The ground-state spin of spins 1 on a polyhedron of 4 triangles, 4 quadrilaterals and 4 hexagons

All 16 sites have spin s = 1. H = Σ J Sᵢ·Sⱼ over 26 bonds:
J = 1 on the path 1–2–…–16, 1–10, 1–11, 2–4, 3–13, 5–9, 5–13, 6–8, 7–16, 9–12, 12–15, 14–16
Without diagonalizing, which total spin from 0 to 16 has the least energy E(S)? M is the total Sᶻ.

Bounds are rounded outwards (lower ones down, upper ones up). Differences and the percentage come from the printed bounds.

Lieb–Mattis fails on the loop 1–10–11–1, with its 3 antiferromagnetic bonds. A best collinear state turns 2, 3, 5, 7, 8, 10, 12, 14 down and frustrates 1–11, 2–3, 7–8, 15–16, for an energy −26 + 2×4 = −18 and |M| = 0. A matrix-product state certifies E(0) ≤ −25.849. Any sector with a lower bound above that is out.

Split H − 3M into solvable pieces, whose minima add up to a lower bound. S(A) sums the spins on the sites A, and a ⊗ b → c gives the sizes of two spins and of their sum. M′ is a piece's own M:
  S₁·S₂ − M′ is least at 1 ⊗ 1 → 0: −2 − 1×0 = −2; likewise S₇·S₁₆
  S₃·S₁₃ − M′ is least at 1 ⊗ 1 → 0: −2 − 1×0 = −2; likewise S₄·S₅, S₅·S₆, S₈·S₉, S₉·S₁₀, S₁₁·S₁₂, S₁₂·S₁₅ and S₁₃·S₁₄
  0.5 S(1,10,11)² − 2M′ is least at spin 1: 0.5×2 − 2×1 = −1; likewise S(2,3,4)², S(6,7,8)² and S(14,15,16)²
  S(5,12)·S(9,13) − M′ is least at 2 ⊗ 2 → 0: −6 − 1×0 = −6
The pieces' fields total 2 + 1 = 3 on 1, 2, 3, 4, 6, 7, 8, 10, 11, 14, 15, 16; 3×1 = 3 on 5, 9, 12, 13. Subtract the squares' s(s+1) terms, 12. The sum is −2×2 − 8×2 − 4×1 − 6 − 12 = −42, so at M = S, E(S) ≥ −42 + 3S. That reaches −25.849 at S ≈ 5.38, and excludes S ≥ 6.

A moment bound minimizes ⟨H⟩ requiring only ⟨O†O⟩ ≥ 0 for spin polynomials O of a given degree (at degree 3, scalars and vectors on connected sites), and that S² acts as S(S+1) in the moments used. Optimality adds two facts about a sector's lowest state: ⟨[H, Sᵢ·Sⱼ×Sₖ]⟩ = 0, and ⟨[O, [H, O]]⟩ ≥ 0 for O = Σ c Sᵢ·Sⱼ. Certified bounds on E(S) (costs are for S = 0), with a dash where one wasn't run:
S | multiplets | degree 1 (20 moments, <0.1 s) ≥ | degree 2 (986, 2 s) ≥ | + optimality (986, 3 s) ≥ | + degree 3 (3539, 24 s) ≥ | trial ≤
0 | 227,475 | −38.968 | −26.717 | −26.595 | −26.057 | −25.849
1 | 625,992 | −38.636 | −26.393 | −26.270 | −25.830 | −25.495
2 | 877,320 | −37.970 | −25.692 | – | – | –
3 | 945,504 | −36.971 | −24.608 | – | – | –
4 | 854,880 | −35.638 | −23.142 | – | – | –
5 | 669,240 | −33.970 | −21.292 | – | – | –
The spins not listed are already excluded.

Degree 1 removes none; degree 2 removes S = 2 to 5; optimality removes none; degree 3 removes S = 1. E(0) is enclosed to 0.208 (0.80% of 25.849). So the ground state has S = 0, as the collinear state suggests. The lowest level of another spin lies between −25.83 + 25.849 = 0.019 and −25.495 + 26.057 = 0.562 higher. In H − hM, no higher spin crosses before h = 0.019.

Uncertified, symmetrized ⟨Sᵢ·Sⱼ⟩ at S = 0 in the last relaxation (trial state in brackets), for one bond of each symmetry class: −1.60 (−1.64) on 1–2, −0.52 (−0.47) on 1–10, −1.12 (−1.16) on 3–4, −1.24 (−1.23) on 3–13, −1.08 (−1.09) on 5–9.